The low levels of Li₂H₇¹²⁺ as a piece of the square lattice

Nuclei 1–9, of charges 1, 3, 1, 1, 1, 1, 1, 3, 1, are fixed in the xy plane at (0,0), (0,1), (0,2), (1,1), (1,2), (1,3), (2,2), (2,3) and (3,3), in units of 0.6. An electron in ℝ³, at distances r₁, …, r₉ from them, has H = −½Δ − 1/r₁ − 3/r₂ − 1/r₃ − … − 1/r₇ − 3/r₈ − 1/r₉ in atomic units. Which levels lie below −6.845, and in what order?

Bounds are rounded outwards (lower ones down, upper ones up). Gaps come from the printed bounds.

The point group C₂v makes the sites within {1,9}, {2,8}, {3,6} and {4,7} equivalent. Its 4 symmetry sectors are named here by a function that belongs to each, about the centroid, (s) being the invariant one. The second level of (s) is called 2(s). One s orbital on each of the 9 sites spans 5×(s) and 4×(x+y), and the 27 p orbitals span 9×(s), 5×(z), 9×(x+y) and 4×(z(x+y)).

The table gives the distances Rᵢⱼ and, from their unrounded values, the potential of the other charges Zⱼ and ⟨H⟩ (rounded up) in each nucleus's own 1s orbital.
site | to 1,9 | to 2,8 | to 3,6 | to 4,7 | to 5 | Σ Zⱼ/Rᵢⱼ | 1s energy
1 | 2.55 | 0.6, 2.16 | 1.2, 1.90 | 0.849, 1.70 | 1.34 | 10.7 | −7.90
2 | 0.6, 2.16 | 1.70 | 0.6, 1.34 | 0.6, 1.34 | 0.849 | 9.90 | −13.9
3 | 1.2, 1.90 | 0.6, 1.34 | 0.849 | 0.849, 1.2 | 0.6 | 13.5 | −9.21
4 | 0.849, 1.70 | 0.6, 1.34 | 0.849, 1.2 | 0.849 | 0.6 | 13.9 | −9.37
5 | 1.34 (×2) | 0.849 (×2) | 0.6 (×2) | 0.6 (×2) | – | 15.2 | −9.88

By Birman–Schwinger, the levels below −(3.7)²/2 are as many as the eigenvalues above 3.7 of Σ ZᵢPᵢₙ/n, where Zᵢ is site i's charge and Pᵢₙ projects on its shell n of Sturmians (hydrogen orbitals with exponent 3.7) in the inner product of −½Δ + 6.845. Past shell N, replacing 1/n by 0 can only lower that count, and by 1/(N+1) only raise it. The larger count is finite once 13/(N+1) < 3.7, from N = 3 on. Interval arithmetic gives these numbers of levels in each sector, and of states in all:
N | (s) | (z) | (x+y) | (z(x+y)) | states | time
2 | ≥1 | ≥0 | ≥1 | ≥0 | ≥2 | 20 ms
3 | 3–9 | 0–3 | 1–6 | 0–1 | 4–19 | 60 ms
4 | 3–5 | 1 | 1–4 | 0–1 | 5–11 | 80 ms
6 | 4 | 1 | 2–3 | 1 | 8–9 | 0.2 s
8 | 4 | 1 | 3 | 1 | 9 | 0.7 s
So exactly 9 states, not counting spin, lie below −6.845.

Moving the exponent from 3.7 until a count changes encloses each level E.
level | N=4 (0.5 s) | N=6 (0.7 s) | N=10 (6.6 s) | functions | last gap/(−E)
1(s) | [−16.1, −13.6] | [−15.34, −14.69] | [−15.18, −15.06] | 1005 | 0.8%
2(s) | [−12.1, −8.7] | [−11.3, −10.0] | [−10.97, −10.77] | 1005 | 2%
3(s) | [−10.5, −8.0] | [−10.13, −9.80] | [−10.068, −10.037] | 1005 | 0.3%
4(s) | [−8.41, −6.12] | [−7.68, −7.14] | [−7.513, −7.419] | 1005 | 1%
1(z) | [−9.34, −8.07] | [−9.13, −8.93] | [−9.096, −9.080] | 755 | 0.2%
1(x+y) | [−15.5, −11.5] | [−14.6, −13.3] | [−14.24, −14.03] | 975 | 1%
2(x+y) | [−9.24, −5.98] | [−8.54, −7.84] | [−8.409, −8.342] | 975 | 0.8%
3(x+y) | [−8.69, −4.69] | [−7.73, −6.68] | [−7.516, −7.417] | 975 | 1%
1(z(x+y)) | [−8.13, −5.47] | [−7.61, −7.11] | [−7.520, −7.477] | 730 | 0.6%
Of 27 pairs of levels in different sectors, these columns order 10, 24 and 24. N = 10 proves 1(s) < 1(x+y) < 2(s) < 3(s) < 1(z) < 2(x+y) < (1(z(x+y)), 3(x+y), 4(s), not fully ordered).

The counts are also what Lehmann's method needs. If (H−λ)(H+6.845) is negative on the span of m independent trial functions of a sector, the top m of its counted levels lie above λ. With Ritz's upper bounds, even-tempered s, p, d and f Gaussians of that symmetry give
1(s) in [−15.135578, −15.135529], 2(s) in [−10.903142, −10.903049], 3(s) in [−10.060078, −10.060028] and 4(s) in [−7.48070, −7.48032] (503 functions, 155 s);
1(x+y) in [−14.167470, −14.167399], 2(x+y) in [−8.394091, −8.393996] and 3(x+y) in [−7.49388, −7.49361] (460 functions, 129 s);
1(z(x+y)) in [−7.51225, −7.51145] (193 functions, 47 s).
Taking the better of each pair of bounds, 1(s) < 1(x+y) < 2(s) < 3(s) < 1(z) < 2(x+y) < 1(z(x+y)) < 3(x+y) < 4(s).

The first excitation, to 1(x+y), costs between 0.968 and 0.969.

With all lengths times 2, N = 10 gives 1(s) in [−9.84, −9.07], 1(x+y) in [−9.82, −9.01], 2(s) in [−7.67, −7.45], 3(s) in [−6.521, −6.449], 1(z) in [−5.821, −5.770], 2(x+y) in [−6.43, −6.05], 1(z(x+y)) in [−5.42, −5.29], 3(x+y) in [−6.09, −5.94] and 4(s) in [−5.39, −5.09]. So on the way 1(z) crosses 2(x+y), 1(z) crosses 3(x+y) and 1(z(x+y)) crosses 3(x+y).